Building the Kantorovich potential of four electrons on 8 sites of a diamond lattice

A finite lattice model has four electrons, at most one per site. With coordinates in units of 1/√3, the sites are A (2,2,0), B (3,3,1), C (2,0,2), D (3,1,3), E (1,3,3), F (4,0,4), G (2,2,4), H (0,4,4). The Coulomb pair energy 120/r is rounded to w = 120, 73, 63, 52, 48, 42, 37 at squared distances r² = 1, 8/3, 11/3, 16/3, 19/3, 8, 32/3. The mean occupations are ρ = A 0.4, B 0.4, C 0.6, D 0.8, E 0.4, F 0.6, G 0.6, H 0.2. A plan is a mixture of configurations (lists of occupied sites) with these means, and V is the least mean repulsion of any plan. No quantum state with these occupations has less.

The pair energies are
    B  C   D  E   F   G   H
A 120 73  63 63  42  52  42
B     63  73 73  48  63  48
C        120 63  73  73  42
D            73 120 120  48
E                48 120 120
F                    73  37
G                        73

Given any potential u on the sites, call a configuration's repulsion minus its sum of u its net energy. If c is the lowest of the 70 net energies, averaging gives V ≥ c + Σ u_i ρ_i. Start from the potential of ρ less the one unit of charge nearest the site (its own first), rounded: u = A 170, B 187, C 224, D 285, E 203, F 198, G 244, H 136. The lowest is BCFG, with c = 393 − 187 − 224 − 198 − 244 = −460, so V ≥ −460 + 878.8 = 418.8.

If every lowest configuration has at most k electrons in a set S, but ρ(S) > k, raising u on S by δ gains δ(ρ(S) − k), until a fuller configuration ties. Each step scans many sets for an S with a large gain. It lists the configurations that are lowest, then one that ties with them soonest and its present net energy. A site written twice counts double, and is raised by 2δ.
1. S = CDEGH has ρ = 2.6 but gets 2 from BCFG. BCDH has 3 there, at 394 − 187 − 224 − 285 − 136 = −438, so δ = 22. Now u = (170, 187, 246, 307, 225, 198, 266, 158), c = −504, V ≥ 432.
2. S = DF has ρ = 1.4 but gets 1 from BCDH, BCFG. ADEF has 2 there, at 409 − 170 − 307 − 225 − 198 = −491, so δ = 13. Now u = (170, 187, 246, 320, 225, 211, 266, 158), c = −517, V ≥ 437.2.
3. S = CDEG has ρ = 2.4 but gets 2 from ADEF, BCDH, BCFG. CDGH has 3 there, at 476 − 246 − 320 − 266 − 158 = −514, so δ = 3. Now u = (170, 187, 249, 323, 228, 211, 269, 158), c = −523, V ≥ 438.4.
4. S = ABDG has ρ = 2.2 but gets 2 from ADEF, BCDH, BCFG, CDGH. ADGH has 3 there, at 398 − 170 − 323 − 269 − 158 = −522, so δ = 1. Now u = (171, 188, 249, 324, 228, 211, 270, 158), c = −525, V ≥ 438.6.
5. S = BDEG has ρ = 2.2 but gets 2 from ADEF, ADGH, BCDH, BCFG, CDGH. BCDE has 3 there, at 465 − 188 − 249 − 324 − 228 = −524, so δ = 1. Now u = (171, 189, 249, 325, 229, 211, 271, 158), c = −527, V ≥ 438.8.
6. S = BDDFG has ρ = 3.2 but gets 3 from ADEF, ADGH, BCDE, BCDH, BCFG, CDGH. BCDG has 4 there, at 512 − 189 − 249 − 325 − 271 = −522, so δ = 5. Now u = (171, 194, 249, 335, 229, 216, 276, 158), c = −542, V ≥ 439.8.

The lowest configurations can now be mixed into ρ, and such a plan attains the bound:
probability | configuration | repulsion | sum of u
0.4 | ADEF | 63 + 63 + 42 + 73 + 120 + 48 = 409 | 951
0.2 | BCDG | 63 + 73 + 63 + 120 + 73 + 120 = 512 | 1054
0.2 | BCFG | 63 + 48 + 63 + 73 + 73 + 73 = 393 | 935
0.2 | CDGH | 120 + 73 + 42 + 120 + 48 + 73 = 476 | 1018
Hence V = 0.4·409 + 0.2·512 + 0.2·393 + 0.2·476 = 439.8, which is 99.68 below the mean field, Σ_{i<j} w_ij ρ_i ρ_j = 539.48. Relative to that 99.68, the gap was 21% initially, 7.8% after step 1, 1.4% after step 3 and 1.0% after step 5.